The best constant in an uncertainty relation for ⟨r⁴⟩

(a) For a particle in five dimensions and ħ = 1, let K be the infimum of ⟨p²⟩⟨r⁴⟩^(1/2) over states with angular momentum ℓ = 1. Enclose K, and compare it with Heisenberg's 49/4 for ⟨p²⟩⟨r²⟩.
(b) For a particle in five dimensions and ħ = 1, let K be the infimum of ⟨p²⟩⟨r⁴⟩^(1/2) over states with angular momentum ℓ = 2. Enclose K, and compare it with Heisenberg's 81/4 for ⟨p²⟩⟨r²⟩.
(c) For a particle in five dimensions and ħ = 1, let K be the infimum of ⟨p²⟩⟨r⁴⟩^(1/2) over states with angular momentum ℓ = 3. Enclose K, and compare it with Heisenberg's 121/4 for ⟨p²⟩⟨r²⟩.

Bounds are rounded outwards (lower ones down, upper ones up). Gaps and percentages come from the rounded numbers as printed, and a percentage after “at least” is rounded down.

(a) Dilating a state turns ⟨p²⟩ + ⟨r⁴⟩ into ⟨p²⟩/s² + s⁴⟨r⁴⟩. Minimizing over dilations shows that for H = p² + V, with V = r⁴, the lowest energy E₀ with angular momentum ℓ = 1 satisfies K = (2√3/9)E₀^(3/2). Writing ψ = rYf(r), with Y a spherical harmonic, makes f a radial function in 7 dimensions, with ∇²f = f″ + 6f′/r and weight r⁶.

For real W(r), integrating ‖f′ + Wf‖² by parts gives H = A†A + U, with A = d/dr + W and U = V + div W − W², where div W = W′ + 6W/r (it is enough to treat f that vanish near r = 0). As A†A ≥ 0, E₀ ≥ inf U, and a number lies under U if the difference can be written with no negative term.

With W = ar, U = r⁴ − a²r² + 7a, and inf U is largest near a = 1.91. For W = 2r,
  div W = 14 and W² = 4r²
  U = r⁴ − 4r² + 14
  U − 10 = r⁴ − 4r² + 4 = (r² − 2)² ≥ 0
so E₀ ≥ 10. Hence K ≥ (2√3/9)(10)^(3/2) = 20√30/9 > 12.171.

With W = br² + a, U = (1 − b²)r⁴ − 2abr² + 8br − a² + 6a/r, and inf U is largest near a = 0.913 and b = 0.985. For W = 49r²/50 + 47/50,
  div W = 196r/25 + 141/(25r) and W² = 2401r⁴/2500 + 2303r²/1250 + 2209/2500
  U = 99r⁴/2500 − 2303r²/1250 + 196r/25 − 2209/2500 + 141/(25r)
  r(U − 85/8) = 99r⁵/2500 − 2303r³/1250 + 196r²/25 − 57543r/5000 + 141/25 = (r − 5/4)²[(r − 3)²(99r/2500 + 1683/5000) + 257r/40000 + 18059/40000] + (1/16)(r − 7/4)² + 671r/640000 + 249/25600 ≥ 0
so E₀ ≥ 85/8 = 10.625. Hence K ≥ (2√3/9)(85/8)^(3/2) = 85√510/144 > 13.330.

Upper bound. The mean energy of any trial state is at least E₀. The state f = e^(−ar²/2) has ⟨rⁿ⁺²⟩/⟨rⁿ⟩ = (n + 7)/(2a), and kinetic energy 7a/2. So ⟨H⟩ = 7a/2 + 63/(4a²), which has a minimum near a = 2.08, and a = 2 gives E₀ ≤ 7 + 63/16 = 175/16 < 10.938.

A more flexible state does better. Take f = (1 + r²)φ with φ = e^(−11r²/8), so that f′/φ = −11r³/4 − 3r/4. Averaging over the normalized φ², ⟨rⁿ⁺²⟩/⟨rⁿ⟩ = 2(n + 7)/11, so ⟨r²⟩ = 14/11, ⟨r⁴⟩ = 252/121, ⟨r⁶⟩ = 504/121 and ⟨r⁸⟩ = 13104/1331. Then
  norm = ⟨r⁴ + 2r² + 1⟩ = 252/121 + 28/11 + 1 = 681/121
  kinetic = ⟨121r⁶/16 + 33r⁴/8 + 9r²/16⟩ = 63/2 + 189/22 + 63/88 = 3591/88
  potential = ⟨r⁸ + 2r⁶ + r⁴⟩ = 13104/1331 + 1008/121 + 252/121 = 26964/1331
and E₀ ≤ (3591/88 + 26964/1331)/(681/121) < 10.8501. The same formula turns these into K ≤ (2√3/9)(10.938)^(3/2) < 13.924 and K ≤ (2√3/9)(10.8501)^(3/2) < 13.757.

So 13.330 ≤ K ≤ 13.757, a gap of 3.1% of K itself. Numerically (uncertified) K ≈ 13.7416. On the same scale the lower bounds 12.171 and 13.330 miss it by 11% and 3.0%, and the upper bounds 13.924 and 13.757 by 1.3% and 0.11%. Heisenberg's constant 49/4 is valid but at least 8% too small.

(b) Minimizing over dilations shows that for H = p² + V, with V = r⁴, the lowest energy E₀ with angular momentum ℓ = 2 satisfies K = (2√3/9)E₀^(3/2). Writing ψ = r²Yf(r), with Y a spherical harmonic, makes f a radial function in 9 dimensions, with ∇²f = f″ + 8f′/r and weight r⁸.

For real W(r), integrating ‖f′ + Wf‖² by parts gives H = A†A + U, with A = d/dr + W and U = V + div W − W², where div W = W′ + 8W/r (it is enough to treat f that vanish near r = 0).

With W = ar, U = r⁴ − a²r² + 9a, and inf U is largest near a = 2.08. For W = 2r,
  div W = 18 and W² = 4r²
  U = r⁴ − 4r² + 18
  U − 14 = r⁴ − 4r² + 4 = (r² − 2)² ≥ 0
so E₀ ≥ 14. Hence K ≥ (2√3/9)(14)^(3/2) = 28√42/9 > 20.16.

Upper bound. Take f = φ = √r·e^(−5r²/4), so that f′/φ = 1/(2r) − 5r/2. Averaging over the normalized φ², ⟨rⁿ⁺²⟩/⟨rⁿ⟩ = (n + 10)/5, so ⟨1/r²⟩ = 5/8, ⟨r²⟩ = 2 and ⟨r⁴⟩ = 24/5. Then
  kinetic = ⟨25r²/4 − 5/2 + 1/(4r²)⟩ = 25/2 − 5/2 + 5/32 = 325/32
  potential = ⟨r⁴⟩ = 24/5
and E₀ ≤ 325/32 + 24/5 = 2393/160 < 14.957. The same formula turns that into K ≤ (2√3/9)(14.957)^(3/2) < 22.27.

Power means grow with the power, so Heisenberg's relation gives K ≥ 81/4 = 20.25, which beats completing the square here.

So 20.25 ≤ K ≤ 22.27, a gap of 9.1% of K itself. Numerically (uncertified) K ≈ 22.190. On the same scale the lower bounds 20.16 and 20.25 miss it by 9.1% and 8.7%, and the upper by 0.36%.

(c) Minimizing over dilations shows that for H = p² + V, with V = r⁴, the lowest energy E₀ with angular momentum ℓ = 3 satisfies K = (2√3/9)E₀^(3/2). Writing ψ = r³Yf(r), with Y a spherical harmonic, makes f a radial function in 11 dimensions, with ∇²f = f″ + 10f′/r and weight r¹⁰.

For real W(r), integrating ‖f′ + Wf‖² by parts gives H = A†A + U, with A = d/dr + W and U = V + div W − W², where div W = W′ + 10W/r (it is enough to treat f that vanish near r = 0).

With W = ar, U = r⁴ − a²r² + 11a, and inf U is largest near a = 2.22. For W = 7r/3,
  div W = 77/3 and W² = 49r²/9
  U = r⁴ − 49r²/9 + 77/3
  U − 73/4 = r⁴ − 49r²/9 + 89/12 = (r² − 49/18)² + 1/162 ≥ 0
so E₀ ≥ 73/4 = 18.25. Hence K ≥ (2√3/9)(73/4)^(3/2) = 73√219/36 > 30.008.

With W = kr² + br + a, U = (1 − k²)r⁴ − 2bkr³ − (2ak + b²)r² + (12k − 2ab)r + 11b − a² + 10a/r, and inf U is largest near a = 0.482, b = 0.718 and k = 0.801. For W = 4r²/5 + 18r/25 + 12/25,
  div W = 48r/5 + 198/25 + 24/(5r) and W² = 16r⁴/25 + 144r³/125 + 804r²/625 + 432r/625 + 144/625
  U = 9r⁴/25 − 144r³/125 − 804r²/625 + 5568r/625 + 4806/625 + 24/(5r)
  r(U − 9641/500) = 9r⁵/25 − 144r⁴/125 − 804r³/625 + 5568r²/625 − 28981r/2500 + 24/5 = (r − 6/5)²[(r − 9/5)²(9r/25 + 483/500) + (21/500)(r − 11/5)²] + 83r/62500 + 24/78125 ≥ 0
so E₀ ≥ 9641/500 = 19.282. Hence K ≥ (2√3/9)(9641/500)^(3/2) > 32.589.

Upper bound. Take f = φ = r e^(−11r²/8), so that f′/φ = 1/r − 11r/4. Averaging over the normalized φ², ⟨rⁿ⁺²⟩/⟨rⁿ⟩ = 2(n + 13)/11, so ⟨1/r²⟩ = 1/2, ⟨r²⟩ = 26/11 and ⟨r⁴⟩ = 780/121. Then
  kinetic = ⟨121r²/16 − 11/2 + 1/r²⟩ = 143/8 − 11/2 + 1/2 = 103/8
  potential = ⟨r⁴⟩ = 780/121
and E₀ ≤ 103/8 + 780/121 = 18703/968 < 19.322.

A more flexible state does better. Take f = (1 + 5r²/3)φ with φ = e^(−3r²/2), so that f′/φ = r/3 − 5r³. Averaging over the normalized φ², ⟨rⁿ⁺²⟩/⟨rⁿ⟩ = (n + 11)/6, so ⟨r²⟩ = 11/6, ⟨r⁴⟩ = 143/36, ⟨r⁶⟩ = 715/72 and ⟨r⁸⟩ = 12155/432. Then
  norm = ⟨25r⁴/9 + 10r²/3 + 1⟩ = 3575/324 + 55/9 + 1 = 5879/324
  kinetic = ⟨25r⁶ − 10r⁴/3 + r²/9⟩ = 17875/72 − 715/54 + 11/54 = 50809/216
  potential = ⟨25r⁸/9 + 10r⁶/3 + r⁴⟩ = 303875/3888 + 3575/108 + 143/36 = 448019/3888
and E₀ ≤ (50809/216 + 448019/3888)/(5879/324) < 19.315. The same formula turns these into K ≤ (2√3/9)(19.322)^(3/2) < 32.691 and K ≤ (2√3/9)(19.315)^(3/2) < 32.674.

So 32.589 ≤ K ≤ 32.674, a gap of 0.26% of K itself. Numerically (uncertified) K ≈ 32.6382. On the same scale the lower bounds 30.008 and 32.589 miss it by 8.1% and 0.15%, and the upper bounds 32.691 and 32.674 by 0.16% and 0.11%. Heisenberg's constant 121/4 is valid but at least 7% too small.